Onsager's lower bound for Ra⁺

The radium ion Ra⁺ has 87 electrons and a fixed nucleus, with H = Σᵢ(−½∇ᵢ² − 88/rᵢ) + W (continuum, nonrelativistic, atomic units), where W sums 1/rᵢⱼ over 3741 pairs. Bound its lowest energy E by replacing W with a one-electron potential.

Bounds are rounded outwards (lower ones down, upper ones up). Gaps and percentages come from the printed numbers.

The Hartree–Fock determinant [Rn] 6d ²D gives E ≤ −23094. Its repulsion, 8632, is a spherical Hartree energy of 9033 less X = 401 for exchange and self-interaction. Dropping W leaves hydrogenic shells with 2, 8, 18, 32 and 27 electrons, so E ≥ −88²(2/2 + 8/8 + 18/18 + 32/32 + 27/50) ≥ −35158.

Smear each electron into a unit cloud ∝ exp(−|x − xᵢ|²/s²). By Newton's theorem two clouds repel by at most 1/rᵢⱼ, and the 87 clouds minus any screening charge σ have positive Coulomb energy, a square that we drop. If σ is a sum of Gaussians with charges q and radii a,

W ≥ Σᵢu(rᵢ) − D,  u(r) = Σq erf(r/√(a² + s²))/r − 1/(√(2π)s),  D = ΣΣqq′/√(π(a² + a′²)).

The electrons are now independent, so E is at least the sum of the 87 lowest levels of −½∇² − 88/r + u, less D. One Gaussian, with q = 64.7, a = 0.22 and s = 0.061, makes u = 64.7 erf(r/√0.052121)/r − 1/(0.061√(2π)) and D = 64.7²/(0.22√(2π)) ≤ 7590.95. Sturm counts bound the levels from below, per electron: 1s² −3559.56, 2s² −665.43, 2p⁶ −662.46, 3s² −165.01, 3p⁶ −159.69, 3d¹⁰ −148.30, 4s² −50.76, 4p⁶ −46.81, 4d¹⁰ −38.43, 5s² −28.44, 5p⁶ −26.88, 4f¹⁴ −25.56, 5d¹⁰ −23.80, 6s² −19.74, 6p⁶ −18.98, 5f −18.96, so E ≥ −16948.90 − 7590.95 ≥ −24540.

Mean radii run from 0.017 to 3.5, so let each electron take, at each r, the allowed s that makes u largest. Each row refits the parameters (the first four rows start from the later ones), and its gap is measured from −23094.

Gaussians in σ | total charge | allowed widths | E ≥ | gap | gap/X | seconds
1 | 64.7 | 0.061 | −24540 | 1446 | 3.61 | 0.6
6 | 86.45 | 0.047 | −23972 | 878 | 2.19 | 0.6
5 | 86.6 | 0.028, 0.1 | −23656 | 562 | 1.40 | 0.8
6 | 86.6 | 0.021, 0.052, 0.15 | −23576 | 482 | 1.20 | 0.9
1 | 64.5 | all | −24271 | 1177 | 2.94 | 0.4
2 | 76.3 | all | −23592 | 498 | 1.24 | 0.5
3 | 83.3 | all | −23506 | 412 | 1.03 | 1
4 | 85.4 | all | −23486 | 392 | 0.978 | 2
5 | 86.3 | all | −23484 | 390 | 0.973 | 2
6 | 87 | all | −23483 | 389 | 0.970 | 2

Of the first row's gap, more Gaussians alone remove 39%, free widths alone 19%, and both 73%.

With the single width 0.047, (q, a) = (0.85, 0.046), (5.2, 0.059), (14.5, 0.11), (32.4, 0.28), (23.3, 0.71), (10.2, 1.9) gives D ≤ 8495.88 and, per electron, the lower bounds 1s² −3483.10, 2s² −615.03, 2p⁶ −605.24, 3s² −154.79, 3p⁶ −146.65, 3d¹⁰ −128.13, 4s² −42.75, 4p⁶ −38.68, 4d¹⁰ −30.27, 4f¹⁴ −18.08, 5s² −15.20, 5p⁶ −13.67, 5d¹⁰ −10.92, 6s² −9.45, 6p⁶ −9.07, 7s −8.71, so E ≥ −15475.53 − 8495.88 ≥ −23972.

The last row's (q, a) = (1.7, 0.017), (5.9, 0.047), (15.6, 0.12), (32.1, 0.3), (21.3, 0.73), (10.4, 1.7) gives D ≤ 8999.93 (the unrounded sum of self-energies near 67.8, 295, 809, 1370, 248, 25.4 and cross terms near 226, 247, 205, 56.0, 11.7, 806, 704, 194, 40.7, 1749, 507, 107, 978, 218, 135). At a few radii, with one term for each Gaussian and the smeared electron's self-energy last, adding the terms as rounded:

r | best s | u(r) | screened charge 88 − ru
0.01 | 0.012 | 86 + 135 + 146 + 121 + 33 + 7 − 33 = 495 | 83.1
0.03 | 0.017 | 52 + 119 + 142 + 120 + 33 + 7 − 23 = 450 | 74.5
0.1 | 0.037 | 17.0 + 57.9 + 115.4 + 115.6 + 32.7 + 6.9 − 10.8 = 334.7 | 54.5
0.3 | 0.087 | 5.7 + 19.7 + 51.8 + 88.3 + 31.0 + 6.8 − 4.6 = 198.7 | 28.4
1 | 0.31 | 1.70 + 5.90 + 15.60 + 32.07 + 19.71 + 6.10 − 1.29 = 79.79 | 8.2
3 | 1.1 | 0.57 + 1.97 + 5.20 + 10.70 + 7.09 + 3.34 − 0.36 = 28.51 | 2.5
10 | 4.2 | 0.170 + 0.590 + 1.559 + 3.207 + 2.128 + 1.038 − 0.095 = 8.597 | 2.0

Its lowest levels, beside those of the bare nucleus:

subshell | electrons | −88²/2n² | level ≥ | running sum
1s | 2 | −3872 | −3393.96 | −6787.92
2s | 2 | −968 | −587.43 | −7962.78
2p | 6 | −968 | −569.15 | −11377.68
3s | 2 | −430 | −146.78 | −11671.24
3p | 6 | −430 | −137.58 | −12496.72
3d | 10 | −430 | −119.97 | −13696.42
4s | 2 | −242 | −36.49 | −13769.40
4p | 6 | −242 | −32.22 | −13962.72
4d | 10 | −242 | −24.16 | −14204.32
4f | 14 | −242 | −12.93 | −14385.34
5s | 2 | −155 | −7.91 | −14401.16
5p | 6 | −155 | −6.29 | −14438.90
5d | 10 | −155 | −3.45 | −14473.40
6s | 2 | −108 | −1.40 | −14476.20
6p | 6 | −108 | −0.96 | −14481.96
5f | 1 | −155 | −0.42 | −14482.38

So E ≥ −14482.38 − 8999.93 ≥ −23483, and the gap of 389 is 1.7% of the upper bound's size and 4.5% of the repulsion. Compared with the determinant, the lowest filling has 1 more in 5f, with 1 fewer in 6d. Deleting each Gaussian in turn, without refitting, costs 72, 429, 1344, 2100, 358 and 30.

Evaluating each step in the determinant splits the gap (uncertified):

source | first row | last row
smearing | 577 | 168
square: clouds about their spherical mean | 327 | 216
square: that mean minus σ | 418 | 2
the rest: orbital relaxation, mesh and rounding | 124 | 3

The hole energy, u minus the potential of σ, stands in for exchange. Per electron:

orbital | ⟨r⟩ | s there | exchange | hole energy | ratio
1s | 0.017 | 0.013 | −31.0 | −46.8 | 1.5
2s | 0.072 | 0.029 | −12.9 | −22.3 | 1.7
2p | 0.061 | 0.026 | −12.8 | −24.8 | 1.9
3s | 0.18 | 0.057 | −6.60 | −12.0 | 1.8
3p | 0.17 | 0.054 | −6.47 | −12.6 | 1.9
3d | 0.15 | 0.049 | −6.32 | −13.3 | 2.1
4s | 0.39 | 0.11 | −3.56 | −6.42 | 1.8
4p | 0.39 | 0.11 | −3.41 | −6.49 | 1.9
4d | 0.39 | 0.11 | −3.13 | −6.44 | 2.1
4f | 0.38 | 0.11 | −2.68 | −6.25 | 2.3
5s | 0.82 | 0.25 | −1.52 | −2.93 | 1.9
5p | 0.86 | 0.26 | −1.37 | −2.81 | 2.1
5d | 0.98 | 0.30 | −1.03 | −2.44 | 2.4
6s | 1.9 | 0.66 | −0.500 | −1.08 | 2.2
6p | 2.2 | 0.78 | −0.390 | −0.933 | 2.4
6d | 3.5 | 1.4 | −0.209 | −0.520 | 2.5

Summed over the determinant's electrons, hole energies overshoot exchange by 32, 91, 117, 107, 26 and 4.7 in shells n = 1, 2, 3, 4, 5 and 6. The gap is 1208 times the 6d orbital's binding energy, 0.322, far too coarse for ionization energies.